Conditions for an energy difference from 2-RDM bounds: 6 electrons in 5 orbitals of cis-diazene with its N2–N3 bond stretched to 1.55 Å

cis-diazene (H₂N₂, SMILES [H]/N=N\[H], with its heavy atoms numbered from the left), with its N2–N3 bond stretched from 1.20 to 1.55 Å. Bond lengths in Å: N3–H4 1.04. We keep 6 electrons in 5 atom-centred combinations of RHF/6-31G* orbitals, and freeze the other 10. They are 1 = sp(N3→H4), 2 = s(H4), 3 = sp(N3), 4 = p(N2), 5 = p(N3).

H = Σ h_pq E_pq + ½ Σ (pq|rs)(E_pq E_rs − δ_qr E_ps), where E_pq = a_p†a_q + b_p†b_q, and a and b annihilate up and down electrons. Our bounds are for this finite model, defined by these rounded integrals, with h_pq = h_qp, (pq|rs) = (qp|rs) = (rs|pq) and all others zero. All energies are in millihartree.
h11 = −3482, h22 = −2294, h33 = −3286, h44 = −1935, h55 = −3088, h12 = −415, h13 = −207, h23 = −149, h45 = −22
(11|11) = 957, (11|22) = 523, (11|33) = 634, (11|44) = 304, (11|55) = 695, (22|22) = 779, (22|33) = 361, (22|44) = 225, (22|55) = 396, (33|33) = 787, (33|44) = 290, (33|55) = 636, (44|44) = 688, (44|55) = 318, (55|55) = 688
(12|12) = 17, (13|13) = 45, (14|14) = 1, (15|15) = 70, (23|23) = 11, (25|25) = 6, (34|34) = 1, (35|35) = 89, (45|45) = 5
(11|12) = 8, (11|13) = 49, (11|23) = 2, (11|45) = −22, (22|12) = 34, (22|13) = 31, (22|23) = −41, (22|45) = −5, (33|12) = −25, (33|13) = −5, (33|23) = 37, (33|45) = −20, (44|12) = −2, (44|13) = −15, (44|23) = 8, (44|45) = −18, (55|12) = −10, (55|13) = 20, (55|23) = 18, (55|45) = −18
(12|13) = 6, (12|23) = −5, (12|45) = 2, (13|23) = −12, (13|45) = −3, (14|15) = −5, (14|35) = −4, (15|24) = 2, (15|25) = 5, (15|34) = −4, (15|35) = 42, (23|45) = −1, (24|35) = 1, (25|35) = 8, (34|35) = −6

Let Δ be the energy of the lowest triplet with 6 electrons less that of the lowest singlet with 6, which is a spin gap within these orbitals. The difference of two lower bounds only estimates Δ. A rigorous window takes each lower bound against the other state's upper bound, so its width is the sum of the two gaps. Which conditions narrow it? The variational 2-RDM (two-electron reduced density matrix) lower bound, or bootstrap, is a semidefinite program. Its unknowns are the one- and two-body moments (expectation values), and it minimizes ⟨H⟩ under conditions that the true state meets. The moments that it finds, the minimizer, need not be those of any state. They can be taken real, and averaged over spin rotations and the changes of orbitals' signs that leave H unchanged. For an open shell, averaging over rotations makes the program smaller but the bound weaker. We start with the sum rules ⟨N⟩ = 6, ⟨E_pq N⟩ = 6⟨E_pq⟩ and ⟨S²⟩ = 0 for the singlet, or ⟨N⟩ = 6, ⟨E_pq N⟩ = 6⟨E_pq⟩ and ⟨S²⟩ = 2 for the triplet, and with ⟨O†O⟩ ≥ 0 for every O that removes two electrons (the P condition), adds two (Q) or moves one (G). At each step we try further conditions, going on to larger ones, up to a limit, if none gains much. We shortlist them by their results, and from that list keep for both states the cheapest that narrows the window at least two thirds as much as the best. Where a cost differs between the states we give the larger.

For orbital 1, say, n1 = E11, m1 = 2 − n1, q1 = n1 − 1, S1 is its spin, and s1 projects on single occupation. Numbers are computed in floating point unless they are called proved. Proved bounds are rounded outwards. Unproved energies and gains can be off by 1 in their last digit, as we round them so that they add up. Working uses the printed numbers, an expectation value given without working uses the unrounded moments, and a 0 may be a small number rounded.

The upper bounds come from trial states. Their main configurations are given as the number of electrons in each orbital, with their weights rounded down.
With 6 electrons, the lowest singlet eigenvector is at −11301.231, with 11211 47.1%, 20211 27.0%, 02211 9.0%, 11202 4.7%, 11220 4.3%, 20220 3.4%.
With 6 electrons, the lowest triplet eigenvector is at −11223.318, with 11211 57.0%, 20211 31.5%, 02211 11.2%, 21111 0.07%, 22011 0.05%, 12111 0.04%.
They put Δ at 77.913.

Step 1. P, Q and G leave gaps of 2.823 and 3.840. So the difference of the two lower bounds has an error of −1.017, and the window on Δ has width 6.663.

We look at the singlet. We show a few of the moments, rounded, in units of 10⁻⁴. We mostly pick ones that differ a lot from the trial state's, or that a test below depends on.
moment | meaning | trial state | minimizer
S1·S2 | spin correlation of sp(N3→H4) and s(H4) | −4209 | −4257
S1·S4 | spin correlation of sp(N3→H4) and p(N2) | −212 | −328
S1·S5 | spin correlation of sp(N3→H4) and p(N3) | 199 | 321
S2·S4 | spin correlation of s(H4) and p(N2) | 197 | 314
S2·S5 | spin correlation of s(H4) and p(N3) | −211 | −325
E53² | a pair from sp(N3) to p(N3) | −170 | −229
E13E23 | electrons from sp(N3) to sp(N3→H4) and from sp(N3) to s(H4) | 234 | 342
Against the trial state, the minimizer changes the terms of H that move no electrons by −3.15. Among the others, it saves most on moving a pair from sp(N3) to p(N3) (−0.53), then two electrons from sp(N3) to sp(N3→H4) and s(H4) (−0.26), then a pair from sp(N3) to sp(N3→H4) (−0.24).

To find the numbered tests, we scan thousands of simple inequalities at the minimizer, and pick a few that it breaks, favouring short ones with a large estimated gain.

Erdahl's T2 condition is ⟨O†O + OO†⟩ ≥ 0 for any sum O of products of a creator followed by two annihilators. The three-body terms cancel.
(1) This tests the amplitude for moving two electrons from sp(N3→H4) and p(N2) to s(H4) and p(N3) with the T2 operators u = E51a2, v = E52a1 and w = E42a2, writing (u,v) for ⟨u†v + vu†⟩.
(u,u) = ⟨½ + ½ q1q2 − ½ q1q5 − ½ q2q5 − 2 S1·S5⟩ = 5000 + ½(−4302) − ½(−204) − ½(214) − 2(321) = 2202
(v,v) = ⟨½ + ½ q1q2 − ½ q1q5 − ½ q2q5 − 2 S2·S5⟩ = 5000 + ½(−4302) − ½(−204) − ½(214) − 2(−325) = 3494
(w,w) = ⟨½ − ½ s2 − ½ q2q4⟩ = 5000 − ½(5688) − ½(−216) = 2264
(u,v) = ⟨−¼ − ¼ q1q2 + ¼ q1q5 + ¼ q2q5 − S1·S2 + S1·S5 + S2·S5⟩ = −2500 − ¼(−4302) + ¼(−204) + ¼(214) − (−4257) + 321 + (−325) = 2831
(u,w) = ⟨½ E51E24⟩ = ½(−3584) = −1792
(v,w) = ⟨−½ E21E54 − ½ E51E24⟩ = −½(7670) − ½(−3584) = −2043
For O = 8u − 6v + w, (O,O) = 64(2202) + 36(3494) + 2264 − 96(2831) + 16(−1792) − 12(−2043) = −6956, which is impossible. The trial state gives 2506. Mixing in 6956/9462 ≈ 74% of the trial state would repair it, so alone it can close at most that much of the gap.

We look at the triplet.
moment | meaning | trial state | minimizer
q4q5 | excess electrons in p(N2) times excess electrons in p(N3) | −1 | −44
S1·S2 | spin correlation of sp(N3→H4) and s(H4) | −4255 | −4370
S2·S4 | spin correlation of s(H4) and p(N2) | −92 | −1
S4·S5 | spin correlation of p(N2) and p(N3) | 2492 | 2307
E54 | an electron from p(N2) to p(N3) | 3 | 183
Against the trial state, the minimizer changes the terms of H that move no electrons by −2.36. Among the others, it saves most on moving an electron from p(N2) to p(N3) (−3.74), then an electron from sp(N3) to sp(N3→H4) (−1.22).

(2) An odd number of electrons in sp(N3→H4), s(H4) and p(N2) leaves a net spin. With Y = q1 + q2 − q4 and T = S1 + S2 − S4, Y + 2Tz is odd, so its square is at least 1, and averaging over rotations gives 3Y² + 4T² ≥ 3.
⟨Y²⟩ = ⟨3 − s1 − s2 − s4 + 2 q1q2 − 2 q1q4 − 2 q2q4⟩ = 30000 − 5843 − 5838 − 9950 + 2(−4142) − 2(24) − 2(−19) = 75
⟨T²⟩ = ⟨¾ s1 + ¾ s2 + ¾ s4 + 2 S1·S2 − 2 S1·S4 − 2 S2·S4⟩ = ¾(5843) + ¾(5838) + ¾(9950) + 2(−4370) − 2(133) − 2(−1) ≈ 7219
⟨3Y² + 4T² − 3⟩ = 3(75) + 4(7219) − 30000 = −899, which is impossible. The trial state gives 239.

(3) X = q4 + q5, the electrons in p(N2) and p(N3) less 2, takes integer values, so X² ≥ X.
⟨X⟩ = ⟨q4 + q5⟩ = 16 + 21 = 37
⟨X²⟩ = ⟨2 − s4 − s5 + 2 q4q5⟩ = 20000 − 9950 − 9936 + 2(−44) = 26
⟨½X(X − 1)⟩ = ½(26) − ½(37) = −5.5, which is impossible. The trial state gives 0.

T2′ extends T2 by letting each of its two squares add its own single annihilators, on any of the same orbitals, to O. Three sets in braces give the orbitals for each of O's three factors. Doublet or quartet limits O to that spin. We can ask that a few orbitals have a positive reduced density matrix, with only the electron numbers and spins that the other orbitals can complete. Its higher moments are new unknowns, shared with any other condition on those orbitals.
A condition's cost is its number of Lagrange multipliers: one for an equation or inequality, and r(r + 1)/2 for each spin block with r rows, which makes 1000 for P, Q and G. Its gain is the rise in the bound when we add it and solve again.
To search for good orbitals for a type of condition, we estimate the gains of many choices for one state, solve with up to three of the most promising, and list the best for that state. Other candidates may just take the orbitals of a numbered test. In all we solve with 11 conditions, and list 9.
condition | cost | singlet's gain | triplet's gain | error | width
(1) alone | 1 | 0.452 | 1.108 | −0.361 | 5.103
(1) with any coefficients | 6 | 0.461 | 1.339 | −0.139 | 4.863
(3) for every choice of orbitals | 10 | 0.000 | 0.045 | −0.972 | 6.618
T2 on {4,5}†{1}{2} | 13 | 0.372 | 2.487 | +1.098 | 3.804
density matrix of {4,5} | 15 | 0.000 | 0.065 | −0.952 | 6.598
(2) for every choice of orbitals | 30 | 0.000 | 1.082 | +0.065 | 5.581
quartet T2 on {1,5}†{1,3,5}{2,3,5} | 78 | 0.428 | 0.277 | −1.168 | 5.958
T2′ on {4,5}†{1}{2} | 81 | 0.373 | 2.490 | +1.100 | 3.800
density matrix of {1,2,4} | 91 | 0.959 | 1.309 | −0.667 | 4.395
We keep T2 on {4,5}†{1}{2}, and the gaps become 2.451 and 1.353.

Step 2. The singlet has the larger gap.
moment | meaning | trial state | minimizer
S1·S2 | spin correlation of sp(N3→H4) and s(H4) | −4209 | −4243
S1·S5 | spin correlation of sp(N3→H4) and p(N3) | 199 | 244
S3·S4 | spin correlation of sp(N3) and p(N2) | 0 | −26
E13 | an electron from sp(N3) to sp(N3→H4) | 62 | 51
E23 | an electron from sp(N3) to s(H4) | −13 | 23

T1 is like T2, but for products of three annihilators. The negative eigenvalues of the whole T1 matrix, over spin orbitals, add up to −286 in those units, with most weight on products of the orbitals 125 (11%), 124 (10%), 144 (8%) and 445 (7%). Those of T2 add up to −1817, led by 4†25 (5%), 5†14 (5%), 4†12 (4%) and 5†12 (4%).

(4) This tests the amplitude for moving an electron from sp(N3) to s(H4) with the T2 operators u = E51a2, v = E52a1 and w = E53a1.
(u,u) = ⟨½ + ½ q1q2 − ½ q1q5 − ½ q2q5 − 2 S1·S5⟩ = 2354
(v,v) = ⟨½ + ½ q1q2 − ½ q1q5 − ½ q2q5 − 2 S2·S5⟩ = 3354
(w,w) = ⟨½ + ½ q1 − ½ q5 − ½ q1m3 − ½ q1q5 + ½ m3q5 − 2 S3·S5⟩ = 6235
(u,v) = ⟨−¼ − ¼ q1q2 + ¼ q1q5 + ¼ q2q5 − S1·S2 + S1·S5 + S2·S5⟩ = 2810
(u,w) = ⟨½ E13E21 − ½ E53E25⟩ = −210
(v,w) = ⟨½ E23 + ½ E23q1 + E53E25⟩ = 192
For O = 19u − 16v + w, (O,O) = 361(2354) + 256(3354) + 6235 − 608(2810) + 38(−210) − 32(192) = −7951, which is impossible. The trial state gives 15709.

Braces limit O to some orbitals.
We solve with 16 conditions, and list 7.
condition | cost | singlet's gain | triplet's gain | error | width
(4) with any coefficients | 6 | 0.100 | 0.150 | +1.148 | 3.554
T1 on {1,2,3} | 37 | 0.535 | 0.422 | +0.985 | 2.847
T1 on {1,2}{4,5}{4,5} | 39 | 0.230 | 0.006 | +0.874 | 3.568
T2 on {1,2}†{5}{1,2,3} | 99 | 0.283 | 0.503 | +1.318 | 3.018
quartet T2 on {1,2,3,4,5}†{1,4}{2,4} | 120 | 0.443 | 0.000 | +0.655 | 3.361
(4) for every choice of orbitals | 120 | 0.102 | 0.073 | +1.069 | 3.629
T2′ on {4,5}†{1,2}{1,2} | 139 | 0.376 | 0.053 | +0.775 | 3.375
We keep T1 on {1,2,3}, and the gaps become 1.916 and 0.931.

Step 3. The singlet has the larger gap.
moment | meaning | trial state | minimizer
S1·S2 | spin correlation of sp(N3→H4) and s(H4) | −4209 | −4236
S1·S5 | spin correlation of sp(N3→H4) and p(N3) | 199 | 257
S2·S4 | spin correlation of s(H4) and p(N2) | 197 | 253
E23 | an electron from sp(N3) to s(H4) | −13 | 13
E51² | a pair from sp(N3→H4) to p(N3) | −37 | −89

(5) This tests the spins and occupations of sp(N3→H4), s(H4) and p(N3) with the T2′ operators u = a1E15, v = E25a2 and w = m1a5.
(u,u) = ⟨½ − ½ q1 + ½ s1 − 2 S1·S5⟩ = 6206
(v,v) = ⟨½ + ½ q2 + ½ s2 − 2 S2·S5⟩ = 7267
(w,w) = ⟨2 − 2 q1 − s1⟩ = 9906
(u,v) = ⟨−¼ + ¼ q1 − ¼ q2 + ¼ q1q2 + S1·S2⟩ = −6714
(u,w) = ⟨1 − q1 − ½ s1⟩ = 4953
(v,w) = ⟨−½ + ½ q1 − ½ q2 + ½ q1q2⟩ = −4957
For O = 18u + 16v − w, (O,O) = 324(6206) + 256(7267) + 9906 + 576(−6714) − 36(4953) − 32(−4957) = −5946, which is impossible. The trial state gives 8030.

We solve with 17 conditions, and list 9.
condition | cost | singlet's gain | triplet's gain | error | width
(5) for every choice of orbitals | 60 | 0.139 | 0.160 | +1.006 | 2.548
T2′ on {1,2} | 81 | 0.000 | 0.086 | +1.071 | 2.761
density matrix of {1,2,5} | 91 | 0.466 | 0.399 | +0.918 | 1.982
T2 on {1,2}†{5}{1,2,3} | 99 | 0.288 | 0.419 | +1.116 | 2.140
quartet T2 on {1,2,3,4,5}†{1,4}{2,4} | 120 | 0.434 | 0.002 | +0.553 | 2.411
T2 on {1,2}†{1,5}{2,5} | 126 | 0.249 | 0.294 | +1.030 | 2.304
T2′ on {4,5}†{1,2}{1,2} | 139 | 0.215 | 0.034 | +0.804 | 2.598
T2 on {1,2}†{1,2}{4,5} | 172 | 0.530 | 0.344 | +0.799 | 1.973
T1 on {1,2,4,5} | 220 | 0.329 | 0.159 | +0.815 | 2.359
We keep the density matrix of {1,2,5}, and the gaps become 1.450 and 0.532.

Step 4. The singlet has the larger gap.
moment | meaning | trial state | minimizer
m3 | holes in sp(N3) | 39 | 64
q4 | excess electrons in p(N2) | 40 | 56
S3·S4 | spin correlation of sp(N3) and p(N2) | 0 | −16
E23 | an electron from sp(N3) to s(H4) | −13 | 24
E51E53 | electrons from sp(N3→H4) to p(N3) and from sp(N3) to p(N3) | −29 | −75

We solve with 19 conditions, and list 9.
condition | cost | singlet's gain | triplet's gain | error | width
T2 on {1,2,3}†{4,5}{4,5} | 84 | 0.139 | 0.018 | +0.797 | 1.825
T1 on {1,3,4,5} | 220 | 0.116 | 0.024 | +0.826 | 1.842
T2 on {1,2,5}†{1,2}{2,4} | 276 | 0.000 | 0.042 | +0.960 | 1.940
quartet T2 on {1,2,3,4}†{1,4,5}{2,4,5} | 300 | 0.294 | 0.030 | +0.654 | 1.658
T2′ on {1,2,4,5}†{4}{1,5} | 336 | 0.149 | 0.000 | +0.769 | 1.833
density matrices of {1,2,3}, {1,4,5}, {2,4,5} and {3,4,5} | 364 | 0.725 | 0.131 | +0.324 | 1.126
T2 on {1,2,3}†{4,5}{1,2,3} | 837 | 0.517 | 0.309 | +0.710 | 1.156
all of T1 | 875 | 0.678 | 0.235 | +0.475 | 1.069
T2′ on {1,2,3,4}†{2,4}{1,2,4} | 898 | 0.355 | 0.083 | +0.646 | 1.544
We keep the density matrices of {1,2,3}, {1,4,5}, {2,4,5} and {3,4,5}, and the gaps become 0.725 and 0.401.

Step 5. The singlet has the larger gap.
moment | meaning | trial state | minimizer
m3 | holes in sp(N3) | 39 | 57
S2·S4 | spin correlation of s(H4) and p(N2) | 197 | 185
S3·S4 | spin correlation of sp(N3) and p(N2) | 0 | −11
E23 | an electron from sp(N3) to s(H4) | −13 | 22
E51E53 | electrons from sp(N3→H4) to p(N3) and from sp(N3) to p(N3) | −29 | −82

We solve with 8 conditions, and list 4.
condition | cost | singlet's gain | triplet's gain | error | width
quartet T2 on {1,3,5}†{1,4,5}{2,4,5} | 171 | 0.093 | 0.000 | +0.231 | 1.033
T2′ on {1,2,3}†{4,5}{4,5} | 259 | 0.024 | 0.031 | +0.331 | 1.071
T2 on {1,2,3,4,5}†{4}{2,3,4,5} | 750 | 0.098 | 0.030 | +0.256 | 0.998
all of T1 | 875 | 0.301 | 0.173 | +0.196 | 0.652
We keep all of T1, and the gaps become 0.424 and 0.228.

For comparison, P, Q and G would leave 0.880 and 0.350 with all of T1 at a cost of 875, or 0.026 and 0.039 with all of T2′ at a cost of 10455.

For the member of the multiplet with Sz = S, which S₊ annihilates, instead of the average over rotations, P, Q and G alone would cost 2795 and leave an energy gap of 0.000 for the triplet.

For the conditions that we kept, the Lagrange multipliers write H as a constant plus terms with nonnegative expectation values (a sum-of-squares certificate, too long to print). Rounding them and the trial states, checking in exact arithmetic and rounding the result outwards proves −11301.656 ≤ E(singlet) ≤ −11301.231 and −11223.547 ≤ E(triplet) ≤ −11223.318.
So 77.684 ≤ Δ ≤ 78.338.